Band bottom of a hexagonal array of antidots with plane group p6

A particle in the infinite continuum has H = −∇²/(4π²) + V. The cell is spanned by two unit vectors 120° apart. With centres in fractional coordinates, V = 8 in discs of radius 0.09 centred at (0.1, 13/30), (1/3, 0.9), (13/30, 1/3), (17/30, 2/3), (2/3, 0.1) and (0.9, 17/30); and V = 0 elsewhere. Bound its least energy E₀.

Bounds are rounded outwards (lower ones down, upper ones up), and each term in a sum's upper bound is rounded up. Percentage widths come from the printed numbers.

The discs fill f = 6×π×0.09²/(√3/2) ≈ 0.1763 of the cell. So ⟨V⟩ ≈ 1.4104, its variance is σ² ≈ 9.294, and 0 ≤ E₀ ≤ 1.411. Wave vectors are listed in the reciprocal basis, so exp(2πi G·r) is periodic for integers G = (h, j), and |G|² = (4/3)[h² + hj + j²]. The ground state is periodic, and every wave but the constant has kinetic energy t = |G|² ≥ 4/3. Temple's bound fails, since 4/3 doesn't exceed ⟨V⟩. Capping all those t at 4/3 lowers H to 4/3 + V minus 4/3 times the projector on the constant. So E is a lower bound if 4/3 + V − E is positive, with harmonic mean at least 4/3. At E = 0.206 that mean is 1/(0.1763/(4/3 + 7.794) + 0.8237/(4/3 − 0.206)) ≈ 1.3334.

The Fourier coefficients are V(G) = V f F S, where F = 2J₁(x)/x at x = 2π|G| × radius, and S is the mean of exp(−2πi G·r) over the centres. Let w sum |V(G)|² over a set of equivalent G, so that by Parseval the w total σ². Off the constant, H ≥ t, so by the Schur complement any E below 4/3 with Σ w/(t − E) ≤ ⟨V⟩ − E is a lower bound. Try E = 0.174, with F and w calculated from unrounded values:

G | count | t | x | F | S | w | w/(t − 0.174) ≤
(1, 0) | 6 | 4/3 | 0.65 | 0.948 | −0.202 | 0.43523 | 0.3755
(1, 1) | 6 | 4 | 1.13 | 0.848 | −0.256 | 0.5646 | 0.1476
(2, 0) | 6 | 16/3 | 1.31 | 0.801 | 0.159 | 0.195 | 0.0378
(1, 2) | 6 | 28/3 | 1.73 | 0.671 | 0.819 | 3.5976 | 0.3928
(2, 1) | 6 | 28/3 | 1.73 | 0.671 | −0.425 | 0.9673 | 0.1057
(3, 0) | 6 | 12 | 1.96 | 0.591 | 0.127 | 0.0676 | 0.0058
(2, 2) | 6 | 16 | 2.26 | 0.483 | −0.348 | 0.337 | 0.0213
(1, 3) | 6 | 52/3 | 2.35 | 0.450 | −0.248 | 0.149 | 0.0087
(3, 1) | 6 | 52/3 | 2.35 | 0.450 | 0.012 | 0.000336 | 0.0001

The remaining 2.9803, or 32% of σ², has t ≥ 64/3 and adds at most 0.1409. The total, 1.2362, is under ⟨V⟩ − E ≥ 1.2364, so E₀ ≥ 0.174, which is worse than 0.206.

Now keep all waves below t = Λ, and write [g] for a function's matrix in them. Schur's bound subtracts ([V²] − [V]²)/(Λ − E) from [V]. Capping the kinetic energy at Λ replaces [V] by [1/(Λ + V − E)]⁻¹ − Λ + E, since a positive g is at least [1/g]⁻¹. Either way, E is a lower bound if t plus that matrix has no eigenvalue below E.

waves | Λ | Ritz (upper) | Schur | capped | width/(⟨V⟩ − E₀) | time
1 | 4/3 | 1.42 | −1.68 | 0.20 | 172% | 16 ms
7 | 4 | 0.91 | −0.57 | 0.45 | 65% | 16 ms
19 | 28/3 | 0.85 | 0.42 | 0.63 | 31% | 17 ms
73 | 28 | 0.707 | 0.680 | 0.684 | 3.2% | 47 ms
199 | 76 | 0.7025 | 0.6958 | 0.6961 | 0.90% | 0.2 s
595 | 676/3 | 0.7007 | 0.6993 | 0.6994 | 0.18% | 2.4 s

So 0.6994 ≤ E₀ ≤ 0.7007. From 73 waves on, the width falls about as Λ^−1.4. The Ritz state has kinetic energy 0.41, and 3.7% of its weight in the discs, which fill 18%.

Second-order perturbation theory has Σw/t ≈ 0.3264 + 0.1412 + 0.0366 + 0.3855 + 0.1036 + 0.0056 + 0.0211 + 0.0086 + 2×10⁻⁵, plus at most 0.1398. Its energy, in [0.241, 0.382], is provably too low.

At other strengths:

V scaled by | ⟨V⟩ | capped, one wave | E₀ from 199 waves
−1 | −1.410 | −6.938 | [−2.807, −2.768]
0.25 | 0.353 | 0.147 | [0.2904, 0.2915]
1 | 1.410 | 0.206 | [0.6961, 0.7025]
4 | 5.642 | 0.227 | [0.978, 0.999]